Temple and Schur bounds for Fe₄ as a sulfide-bridged cubane

Sites 1, 3, 4 are Fe³⁺ (s = 5/2); site 2 is Fe²⁺ (s = 2). H = Σ J Sᵢ·Sⱼ over 6 bonds (model values, cm⁻¹):
J = 400 on 1–4
J = 350 on 1–3, 3–4
J = 100 on 2–3, 2–4
J = 70 on 1–2
Bound E(S), the lowest energy of total spin S, and find the ground state's spin.

Bounds are rounded outwards (lower ones down, upper ones up), and the squared elements w and the terms of Schur's sum are rounded up. Errors and differences come from the printed numbers.

With S(…) summing spins, H is H₀ = 400 S₁·S₄ + 350 S(1,4)·S₃ + 100 S(1,3,4)·S₂ plus V = −30 S₁·S₂. If S(1,4) and S(1,3,4) have spins a and b, H₀ has Kambe's levels ε = 25 a(a+1) + 125 b(b+1) + 50 S(S+1) − 5331.25. Also −30 S₁·S₂ ≥ −30×(5/2)×2 = −150.

By Weyl, a sector's nth level is at least its nth ε − 150; ρ is this bound for n = 2. Its first Kambe state has ⟨H⟩ = η ≥ E, where each bond of V adds J × projection factors × the dot product of the groups it joins. V's squared elements w to other states follow from 6j symbols, and only nonzero ones are listed. Temple gives E ≥ η − Σw/(ρ − η) if η < ρ. The Schur complement gives E ≥ L if L < ρ and Σ w/(ε − 150 − L) ≤ η − L.

S = 3/2, 17 multiplets: (a, b) = (2, 1/2) at ε = −4900, (3, 1/2) at −4750, (1, 3/2) at −4625, (2, 3/2) at −4525, …
  η = −4900 − 30×(−2/3)×(−3/2) = −4930, and ρ = −4900.
  To (3, 1/2) at −4750: w = 30²×27/4 = 6075
  To (1, 3/2) at −4625: w = 30²×24/5 = 4320
  To (2, 3/2) at −4525: w = 30²×7/4 = 1575
  To (3, 3/2) at −4375: w = 30²×27/10 = 2430
  Temple: E ≥ −4930 − 14400/30 ≥ −5410.0, worse than Weyl's −5050.
  Schur: L = −5012.1 works, as 6075/112.1 + 4320/237.1 + 1575/337.1 + 2430/487.1 ≤ 54.2 + 18.23 + 4.68 + 4.99 = 82.1 ≤ 82.1.

S = 1/2, 10 multiplets: (a, b) = (1, 3/2) at ε = −4775, (2, 3/2) at −4675, (3, 3/2) at −4525, (4, 3/2) at −4325, …
  η = −4775 − 30×(−1/5)×(−9/2) = −4802, and ρ = −4825.
  To (2, 3/2) at −4675: w = 30²×1512/125 < 10887
  To (0, 5/2) at −4200: w = 30²×7/6 = 1050
  To (1, 5/2) at −4150: w = 30²×7/50 = 126
  To (2, 5/2) at −4050: w = 30²×224/375 = 537.6
  Temple fails, as η ≥ ρ.
  Schur: L = −4919.8 works, as 10887/94.8 + 1050/569.8 + 126/619.8 + 537.6/719.8 ≤ 114.85 + 1.85 + 0.21 + 0.75 = 117.66 ≤ 117.8.

Diagonalization certifies −4972.825 ≤ E(3/2) ≤ −4972.824. Errors from that upper end, relative to η − E ≈ −4930 + 4972.824 = 42.824, with Schur and Ritz keeping the lowest Kambe states exactly:
  Weyl: ≥ −5050 (180%)
  Temple: ≥ −5410.0 (1021%)
  1 state: ≥ −5012.1 (92%), ≤ −4930 (100%)
  2 states: ≥ −4983.6 (25%), ≤ −4953.0 (46%)
  3 states: ≥ −4975.0 (5.1%), ≤ −4965.4 (17%)
  5 states: ≥ −4973.07 (0.57%), ≤ −4972.07 (1.8%)
  9 states: ≥ −4972.833 (0.021%), ≤ −4972.769 (0.13%)
Second-order perturbation theory, −4930 − 6075/150 − 4320/275 − 1575/375 − 2430/525 ≈ −4995.0, is too low by 52% of η − E.

For other spins Weyl gives E(5/2) ≥ −4800 from (2, 1/2), E(7/2) ≥ −4175 from (1, 3/2), E(9/2) ≥ −3150 from (0, 5/2), and no less for the rest. So S = 3/2 is lowest, by between −4919.8 + 4972.824 = 53.024 and −4802 + 4972.825 = 170.825 cm⁻¹.